A moment hierarchy for spins 1 on a nonagonal prism

All 18 sites have spin s = 1. H = Σ J Sᵢ·Sⱼ over 27 bonds:
J = 1 on the path 1–2–…–9, the path 10–11–…–18, 1–9, 1–10, 2–11, 3–12, 4–13, 5–14, 6–15, 7–16, 8–17, 9–18, 10–18
It has 3.9×10⁸ states and 36 site symmetries. Enclose its ground-state energy E₀.

Bounds are rounded outwards (lower ones down, upper ones up), and μ is rounded up. Gaps and percentages come from the printed bounds.

Luttinger–Tisza. The matrix J has det(x − J) = x²(x + 2)²(x − 1)(x − 3)(x³ − 3x² + 3)²(x³ + 3x² − 1)². Its lowest eigenvalue is about −2.8794 (2-fold), so J + μ ⪰ 0 for μ = 2.88. Then H + ½Σ μSᵢ² is a sum of squares, and E₀ ≥ −½Σ μ s(s+1) = −½(18×2.88×2) ≥ −51.840. With s² instead, unentangled states have ⟨H⟩ ≥ −25.920.

Or split H into solvable pieces and their symmetry images, and add up the minima. S(A) sums the spins on the sites A:
  0.5 S₁·S(2,9,10) ≥ −0.5×1×(3 + 1) = −2 [18 images]
Pairs in several pieces get their full J: 2×0.5 = 1 on 1–2, 1–10 (and pairs equivalent by symmetry). So E₀ ≥ −18×2 = −36. Luttinger–Tisza's optimum would make 0.5 S₁·S(2,9,10) ≈ −2.88, below its minimum.

Singlets on 1–10, 2–11, 3–12, 4–13, 5–14, 6–15, 7–16, 8–17, 9–18 give E₀ ≤ −9×2 = −18.

Matrix-product states of spin 0 keeping 10, 30, 100 and 300 multiplets (16 s) certify E₀ ≤ −33.176, −33.391, −33.402 and −33.402. From below, minimize ⟨H⟩ over moments that obey ⟨O†O⟩ ≥ 0 for O in a growing span of operators, and two commutator conditions that any ground state meets. Quadratics are Sᵢ·Sⱼ, Sᵢ×Sⱼ and the symmetric traceless tensors SᵢᵃSⱼᵇ (also with i = j). Gaps are relative to the best trial energy, −33.402:
  the identity and the 18 spins, which is Luttinger–Tisza with the best μ (9 moments, <0.1 s): E₀ ≥ −51.829, gap 55%
  + quadratics on the 27 bonds (77 moments, 0.1 s): E₀ ≥ −34.394, gap 3.0%
  + quadratics on 63 pairs within distance 2 (210 moments, 0.3 s): E₀ ≥ −34.115, gap 2.1%
  + quadratics on all 153 pairs (398 moments, 2 s): E₀ ≥ −33.948, gap 1.6%
  + ⟨[H, Sᵢ·Sⱼ×Sₖ]⟩ = 0 (398 moments, 1 s): E₀ ≥ −33.919, gap 1.5%
  + ⟨[O†, [H, O]]⟩ ≥ 0 (398 moments, 4 s): E₀ ≥ −33.795, gap 1.2%
  + Sᵢ(Sⱼ·Sₖ) and Sᵢ·Sⱼ×Sₖ on connected sites (1137 moments, 10 s): E₀ ≥ −33.530, gap 0.38%
So −1.8628 ≤ E₀/18 ≤ −1.8556. Entanglement gains at least −25.92 + 33.402 = 7.482, and the enclosure's width, 0.128, is 1.7% of that.

The quadratics gain 17.881 in reaching −33.948. That bound falls to −35.205 (7% of the gain lost) without Sᵢ·Sⱼ, falls to −40.784 (38% of the gain lost) without Sᵢ×Sⱼ and falls to −33.957 (under 1% of the gain lost) without the tensors.

Uncertified mean ⟨Sᵢ·Sⱼ⟩ in the last relaxation (trial state in brackets), for 135 of the 153 pairs:
  distance 1: −1.196 (−1.186) on 18 pairs like 1–2, −1.334 (−1.340) on 9 pairs like 1–10
  distance 2: 0.646 (0.633) on 18 pairs like 1–3, 0.879 (0.875) on 18 pairs like 1–11
  distance 3: −0.385 (−0.374) on 18 pairs like 1–4, −0.644 (−0.634) on 18 pairs like 1–12
  distance 4: 0.123 (0.119) on 18 pairs like 1–5
  distance 5: −0.127 (−0.122) on 18 pairs like 1–14
The pieces' gap of 7.8% arises as the trial state's unrounded correlations give 0.5 S₁·S(2,9,10) ≈ −1.86 against −2.

With ⟨H⟩ at most the trial energy, quadratics and commutators certify that in any ground state ⟨Sᵢ·Sⱼ⟩, averaged over the 18 pairs like 1–2, is in [−1.254, −1.145], below the unentangled limit −1. Likewise S(S+1) ≤ 2.5, so the total spin is at most 1.